Pair binding on the complete graph on 8 sites in the repulsive Hubbard model, over a range of U

The eight sites have one orbital each, and the 28 bonds are 1–2–…–8, 1–3, 1–4, 1–5, 1–6, 1–7, 1–8, 2–4, 2–5, 2–6, 2–7, 2–8, 3–5, 3–6, 3–7, 3–8, 4–6, 4–7, 4–8, 5–7, 5–8 and 6–8. The Hamiltonian is H = −t Σ hᵢⱼ + U Σ nᵢ↑nᵢ↓, where hᵢⱼ = Σσ (c†ᵢσ cⱼσ + h.c.) hops along a bond. Here t = 1, so energies are in units of t.

E(N) is the lowest energy of this finite model with N electrons, and Δ = E(4) + E(2) − 2E(3) is negative when a pair binds. What is its sign throughout 12 ≤ U ≤ 24?

Lower bounds are rounded down, and intervals where Δ's sign is proved are rounded inwards. Percentages come from the printed intervals.

The one-electron levels are −7 and 1 (seven times), so three free electrons leave an open shell, with one in the seven orbitals at 1. Values on a grid prove nothing in between, but each E is a minimum of functions linear in U, and so is concave. It therefore lies above the chord through any two lower bounds, between their points, and below the straight line ⟨H(U)⟩ of any one trial state, whose slope is that state's number of doubly occupied sites. The lower bounds below come from verified Cholesky factorizations (the numbers of multiplets are 64 for N = 2, 224 for N = 3 and 784 for N = 4; 0.4 s in all), and the lines from the lowest state at each point, rounded upwards.

U | E(2) ≥ | line above E(2) | E(3) ≥ | line above E(3) | E(4) ≥ | line above E(4)
12 | −13.1149 | −13.6249 + 0.0426U | −11.4417 | −12.2187 + 0.0648U | −9.8125 | −10.8496 + 0.0865U
16 | −12.9667 | −13.4833 + 0.0323U | −11.2212 | −11.9715 + 0.047U | −9.5203 | −10.5074 + 0.0618U
20 | −12.8523 | −13.358 + 0.0253U | −11.0581 | −11.7665 + 0.0355U | −9.3070 | −10.2278 + 0.0461U
24 | −12.7617 | −13.2488 + 0.0203U | −10.9329 | −11.5964 + 0.0277U | −9.1451 | −9.9988 + 0.0356U

The lines above the mean of E(2) and E(4) from U = 20 and 24 meet at U ≈ 21.8194, at a height of −11.0139. The rival chord, under E(3), is at −11.0012 there and clears both ends too, so Δ < 0 on that whole interval. The points were chosen one at a time, each near the middle of a long stretch that was still open. Using every interval's chords and the lines from its two ends, they decide this much:

point added | proved | share of the range left open
12 and 24 | Δ < 0 on (12, 12.94) and (22.61, 24) | 81%
16 | Δ < 0 on (12, 17.93) and (21.52, 24) | 30%
20 | Δ < 0 on (12, 24) | 0%

Repulsion alone thus binds a pair here: at U = 16, two copies of the cluster gain at least 0.0427 (in units of t) by holding 2 and 4 electrons instead of 3 each.